Two-sided bounds for a Dirac particle in a Coulomb potential with a Gaussian well

In the continuum in three dimensions (ħ = c = 1, unit mass), the radial Dirac equations are G′ + κG/r = (1 + E − V)F and F′ − κF/r = (1 − E + V)G, with V = −0.95/r − 0.3e^(−0.5r²). The less singular solution is taken at r = 0. Bound the lowest level above −1 for κ = −1 (1s1/2), κ = −2 (2p3/2) and κ = 1 (2p1/2). Errors are relative to the binding energy 1 − E.

Bounds are rounded outwards (lower ones down, upper ones up). Errors come from the printed numbers.

Eliminating F shows that Q = ∫[(G′ + κG/r)²/(1 + E − V) + (1 − E + V)G²] dr vanishes on an eigenfunction. Its denominator is positive for E > −1, as V ≤ 0. Completing the square with any guess y(r) for −F/G gives Q ≥ ∫(1 + y²)(L − E)G² dr, where L = V + (1 − y² + y′ − 2κy/r)/(1 + y²). So E ≥ inf L. Since Q falls as E rises, any G with Q < 0 at a trial energy under 1 puts a level below it (Talman's minimax). Averages are taken in G². From a simple start, and with coefficients from convex optimization, each step adds the term that does best and can be rounded and proved in interval arithmetic, with near ties going to the shorter formula. A few of the others, picked by rank, are compared with it, using unrounded and uncertified optima. The tables give L at a few radii, the lower bound's error, and the time to round and prove it. Errors are measured from the middle of a validated node count's interval.

Take κ = −1 (1s1/2).
1. With y = 0.74, L = V + (0.4524 + 1.48/r)/1.5476 ≥ 0.026, tightest at r ≈ 0.28.
2. Adding r/√(4 + r²) removes 74% of the error. That gain would be 91% as large with e^(−0.5r) and 30% with r/(0.2 + r). With y = 0.724 + 0.2r/√(4 + r²), y′ + 2y/r = 1.448/r + 0.4(6 + r²)/(4 + r²)^(3/2) and L ≥ 0.078, tightest at r ≈ 0.58 and ∞.
3. Adding e^(−0.5r) removes 71% of the error. That gain would be 94% as large with 1/(2 + r) and 24% with 1/(0.1 + r). With y = −0.1 + 0.95r/√(4 + r²) + 0.8258e^(−0.5r), y′ + 2y/r = −0.2/r + 1.9(6 + r²)/(4 + r²)^(3/2) + 0.4129(4/r − 1)e^(−0.5r) and L ≥ 0.0908, tightest at r ≈ 0.12 and 0.79.
4. Adding r/√(1 + r²) removes 53% of the error. That gain would be 92% as large with r/(1 + r²) and 20% with r e^(−10r). With y = 0.04 + 0.917r/√(4 + r²) + 0.6853e^(−0.5r) − 0.0468r/√(1 + r²), y′ + 2y/r = 0.08/r + 1.834(6 + r²)/(4 + r²)^(3/2) + 0.34265(4/r − 1)e^(−0.5r) − 0.0468(3 + 2r²)/(1 + r²)^(3/2) and L ≥ 0.0936, tightest at r ≈ 0.13, 0.90 and ∞.
A node count gives 0.096055 < E < 0.096056.
step | L(0.03) | L(0.21) | L(0.59) | L(1.3) | L(3) | error | time
1 | 0.203 | 0.029 | 0.051 | 0.168 | 0.291 | 7.7% | 20 ms
2 | 0.115 | 0.095 | 0.080 | 0.112 | 0.136 | 2.0% | 90 ms
3 | 0.1037 | 0.0920 | 0.0918 | 0.0992 | 0.1372 | 0.58% | 0.2 s
4 | 0.1038 | 0.0942 | 0.0949 | 0.0966 | 0.1045 | 0.27% | 0.4 s
G = r e^(−2r) has ⟨V⟩ ≈ −2.12167 and ⟨2²/(1.247 − V)⟩ ≈ 1.36774, whose sum is below −0.753, so E ≤ 0.247 (17%). G = r^0.32 e^(−1.17r) has ⟨V⟩ ≈ −3.7011897 and ⟨(0.68/r + 1.17)²/(1.09619 − V)⟩ ≈ 2.7973662, whose sum is below −0.90381, so E ≤ 0.09619 (0.015%). The Schrödinger equation gives about 0.4170, rest mass included, which these bounds exclude even without the node count.

Take κ = −2 (2p3/2).
1. With y = 0.31, L = V + (0.9039 + 1.24/r)/1.0961 ≥ 0.823, tightest at r ≈ 1.0 and ∞.
2. Adding r/(1 + r²) removes 85% of the error. That gain would be 98% as large with r/√(25 + r²). With y = 0.26 + 0.19r/(1 + r²), y′ + 4y/r = 1.04/r + 0.19(5 + 3r²)/(1 + r²)² and L ≥ 0.8599, tightest at r ≈ 1.6 and 5.7.
A node count gives 0.866483 < E < 0.866484.
step | L(0.9) | L(2) | L(3.7) | L(6.1) | L(10) | error | time
1 | 0.826 | 0.875 | 0.873 | 0.854 | 0.843 | 33% | 30 ms
2 | 0.9305 | 0.8649 | 0.8636 | 0.8600 | 0.8625 | 4.9% | 70 ms
G = r² e^(−0.64r) has ⟨V⟩ ≈ −0.319021 and ⟨0.64²/(1.8696 − V)⟩ ≈ 0.188523, whose sum is below −0.1304, so E ≤ 0.8696 (2.3%). G = r^1.55 e^(−0.505r) has ⟨V⟩ ≈ −0.3271029 and ⟨(0.45/r + 0.505)²/(1.86669 − V)⟩ ≈ 0.1937910, whose sum is below −0.13331, so E ≤ 0.86669 (0.15%).

Take κ = 1 (2p1/2).
1. With y = −0.8, L = V + (0.36 + 1.6/r)/1.64 ≥ 0.005, tightest at r ≈ 0.46.
2. Adding e^(−r) removes 90% of the error. That gain would be about as large with r/√(1 + r²). With y = 0.19 − 1.3e^(−r), y′ − 2y/r = −0.38/r + 1.3(2 + r)e^(−r)/r and L ≥ 0.627, tightest at r ≈ 0.30 and 2.9.
3. Adding 1/(0.5 + r) removes 95% of the error. That gain would be 92% as large with r e^(−2r). With y = 0.2347 − 0.765e^(−r) − 0.4255/(0.5 + r), y′ − 2y/r = −0.4694/r + 0.765(2 + r)e^(−r)/r + 1.702(1 + 3r)/(r(1 + 2r)²) and L ≥ 0.6908, tightest at r ≈ 0.51, 1.3 and 2.7.
A node count gives 0.69430 < E < 0.69431.
step | L(0.07) | L(0.43) | L(1.2) | L(2.5) | L(5) | error | time
1 | 0.286 | 0.006 | 0.095 | 0.217 | 0.225 | 225% | 10 ms
2 | 0.983 | 0.640 | 0.683 | 0.633 | 0.685 | 22% | 0.1 s
3 | 0.7343 | 0.6912 | 0.6909 | 0.6909 | 0.7240 | 1.1% | 0.3 s
G = r² e^(−1.3r) has ⟨V⟩ ≈ −0.69771 and ⟨(3/r − 1.3)²/(1.786 − V)⟩ ≈ 0.48361, whose sum is below −0.214, so E ≤ 0.786 (30%). G = r^0.49 e^(−0.601r) has ⟨V⟩ ≈ −1.291748 and ⟨(1.49/r − 0.601)²/(1.6986 − V)⟩ ≈ 0.990286, whose sum is below −0.3014, so E ≤ 0.6986 (1.4%).

Without the node counts, the best bounds above put E(−2) − E(−1) between 0.7637 and 0.7731, and E(1) − E(−2) between −0.176 and −0.161, which fixes the sign of this spin–orbit splitting.